Extinction rate of a population with one-way infection and drift

Each site of an infinite chain is empty (0) or holds a particle (1). Strings of adjacent sites change as follows:
1 → 0 at rate 1
10 → 11 at rate 0.25
01 → 10 at rate 0.25
Bound the gap α above the empty state: the supremum of the rates at which the mean particle number decays exponentially from every finite start.

Bounds are rounded outwards (lower ones down, upper ones up). Percentages come from the printed bounds.

Let [w] count the occurrences of a pattern w, with * for any site, and let a prime denote the expected rate of change. Empty sites can be eliminated, as in [10] = [1] − [11]. Then
[1]′ = −0.75[1] − 0.25[11]
[11]′ = 0.25[1] − 2.5[11] + 0.5[1*1] − 0.25[111]

Lower bounds. These equations need not close. It is enough to find a combination F, at least a multiple of the particle number, with F′ ≤ −γF in every finite configuration; then α ≥ γ.
- F = [1] has F′ = −0.75[1] − 0.25[11]. On the configurations 1, 11, 101, 111, 1001, 1011, 1101, 1111, −F′/F is 0.75, 0.88, 0.75, 0.92, 0.75, 0.83, 0.83, 0.94. In general −F′ − 0.75F = 0.25[11] ≥ 0, so α ≥ 0.75.
- F = 8[1] − [11] = 7[1] + [01] has F′ = −6.25[1] + 0.5[11] − 0.5[1*1] + 0.25[111]. On the configurations 1, 11, 101, 111, 1001, 1011, 1101, 1111, −F′/F is 0.78, 0.80, 0.81, 0.82, 0.78, 0.82, 0.82, 0.83. In general −F′ − 0.78F = 0.01[1] + 0.28[11] + 0.5[101] + 0.25[111] ≥ 0, so α ≥ 0.78.

Upper bounds. Ending the process once its particles span more than 3 sites only speeds the decay. The shapes 1, 11, 101, 111 then have the generator G = [[−1.25,0.25,0,0], [2,−2.5,0.25,0.25], [2,0.25,−3,0.25], [0,2,1,−3.5]]. The vector f = (14, 23, 18, 24) has −Gf = (11.75, 19, 14.25, 20) ≤ 0.840f, so α ≤ 0.840. Widths 2, 4, 6, 9, 12 with f optimized give 0.932, 0.805, 0.7909, 0.789340, 0.789293 (the last in 4 s).

An F with F′ ≥ −γF likewise gives α ≤ γ. Linear programs over the patterns up to each length, verified in integers, give:
length | α ≥ | α ≤ | seconds
1 | 0.750 | 1.00 | 0.2
2 | 0.7864 | 0.849 | 0.2
3 | 0.78907 | 0.806 | 0.2
4 | 0.789260 | 0.7943 | 0.3
5 | 0.789280 | 0.7909 | 0.3
6 | 0.789280 | 0.78977 | 0.5
8 | 0.789280 | 0.789340 | 7

So 0.789280 ≤ α ≤ 0.789293, a width of 0.0016% of the upper bound. Counts of single sites reach 95% of the upper bound.